A pentagon in the magnetic field B = 5

The vertices are (0, 0), (3, 0), (3, 1), (1, 2) and (0, 1). Bound the lowest eigenvalue λ₁ of the continuum (−i∇ − A)², with curl A = B and hard walls.

Bounds, including that on |A|, are rounded outwards (lower ones down, upper ones up). Percentages come from the printed bounds.

The flux is 5×4.5/2π = 3.58 quanta. Take A = B(−0.6y + 0.5, 0.4x − 0.6).

corner | A/B | squared
(0, 0) | (0.5, −0.6) | 0.61
(3, 0) | (0.5, 0.6) | 0.61
(3, 1) | (−0.1, 0.6) | 0.37
(1, 2) | (−0.7, −0.2) | 0.53
(0, 1) | (−0.1, −0.6) | 0.37

So |A| ≤ 0.782B, and by the triangle inequality no √λₙ moves faster than 0.782 per unit of B. If the bound so carried for level n exceeds Ritz value n − 1, Lehmann–Goerisch restores tight lower bounds below n. Each step thus spends at least one level. At B = 0, where Lehmann–Goerisch starts the chain from Liu's bound on a higher level, 4.9723 ≤ λ₁ ≤ 4.9725. Each row carries one bound to the next field, checks it against the Ritz value below it, and encloses λ₁ there.

at the old B | new B | carried bound | Ritz | λ₁
λ₂₆ ≥ 87.63 | 0.05 | (√87.63 − 0.0391)² ≥ 86.89 | λ₂₅ ≤ 84.28 | 4.972 to 4.973
λ₂₄ ≥ 82.51 | 0.1 | (√82.51 − 0.0391)² ≥ 81.80 | λ₂₃ ≤ 79.78 | 4.973 to 4.974
λ₂₃ ≥ 78.65 | 0.15 | (√78.65 − 0.0391)² ≥ 77.95 | λ₂₂ ≤ 75.85 | 4.973 to 4.974
λ₂₂ ≥ 75.25 | 0.35 | (√75.25 − 0.1564)² ≥ 72.56 | λ₂₁ ≤ 71.25 | 4.980 to 4.981
λ₁₉ ≥ 68.70 | 0.8 | (√68.70 − 0.3519)² ≥ 62.99 | λ₁₈ ≤ 62.47 | 5.012 to 5.013
λ₁₈ ≥ 61.86 | 0.85 | (√61.86 − 0.0391)² ≥ 61.24 | λ₁₇ ≤ 60.15 | 5.018 to 5.019
λ₁₇ ≥ 59.85 | 1.05 | (√59.85 − 0.1564)² ≥ 57.45 | λ₁₆ ≤ 56.95 | 5.042 to 5.043
λ₁₅ ≥ 55.19 | 1.5 | (√55.19 − 0.3519)² ≥ 50.08 | λ₁₄ ≤ 49.82 | 5.114 to 5.115
λ₁₄ ≥ 49.44 | 1.65 | (√49.44 − 0.1173)² ≥ 47.80 | λ₁₃ ≤ 47.33 | 5.144 to 5.145
λ₁₃ ≥ 47.13 | 1.85 | (√47.13 − 0.1564)² ≥ 45.00 | λ₁₂ ≤ 44.62 | 5.188 to 5.189
λ₁₂ ≥ 44.39 | 2.05 | (√44.39 − 0.1564)² ≥ 42.33 | λ₁₁ ≤ 41.64 | 5.236 to 5.237
λ₁₁ ≥ 41.55 | 2.5 | (√41.55 − 0.3519)² ≥ 37.13 | λ₁₀ ≤ 36.69 | 5.364 to 5.365
λ₁₀ ≥ 36.62 | 2.7 | (√36.62 − 0.1564)² ≥ 34.75 | λ₉ ≤ 34.38 | 5.428 to 5.429
λ₉ ≥ 34.30 | 2.95 | (√34.30 − 0.1955)² ≥ 32.04 | λ₈ ≤ 31.67 | 5.515 to 5.516
λ₈ ≥ 31.61 | 3.45 | (√31.61 − 0.391)² ≥ 27.36 | λ₇ ≤ 26.89 | 5.710 to 5.711
λ₇ ≥ 26.86 | 3.65 | (√26.86 − 0.1564)² ≥ 25.26 | λ₆ ≤ 24.91 | 5.796 to 5.797
λ₆ ≥ 24.88 | 4.25 | (√24.88 − 0.4692)² ≥ 20.41 | λ₅ ≤ 20.14 | 6.079 to 6.080
λ₅ ≥ 20.11 | 4.55 | (√20.11 − 0.2346)² ≥ 18.06 | λ₄ ≤ 17.80 | 6.234 to 6.235
λ₄ ≥ 17.77 | 5 | (√17.77 − 0.3519)² ≥ 14.92 | λ₃ ≤ 12.79 | 6.48445 to 6.48451

After 19 steps with 641 quintic functions (4.0 s), 6.48445 ≤ λ₁ ≤ 6.48451, a width of 0.0040% of the magnetic shift, which is about 6.48451 − 4.9723 = 1.51221. Also 9.121 ≤ λ₂ ≤ 9.122 and 12.78 ≤ λ₃ ≤ 12.79. The Landau bound λ₁ ≥ B reaches 77% of λ₁, and the diamagnetic bound, which is the field-free 4.9723, reaches 77%. Uncertified, the field-free state has the position covariance C ≈ [0.221, −0.0132; −0.0132, 0.0963], so its shift B² det C/tr C ≈ 1.66 in the best linear gauge is 1.10 times the true one.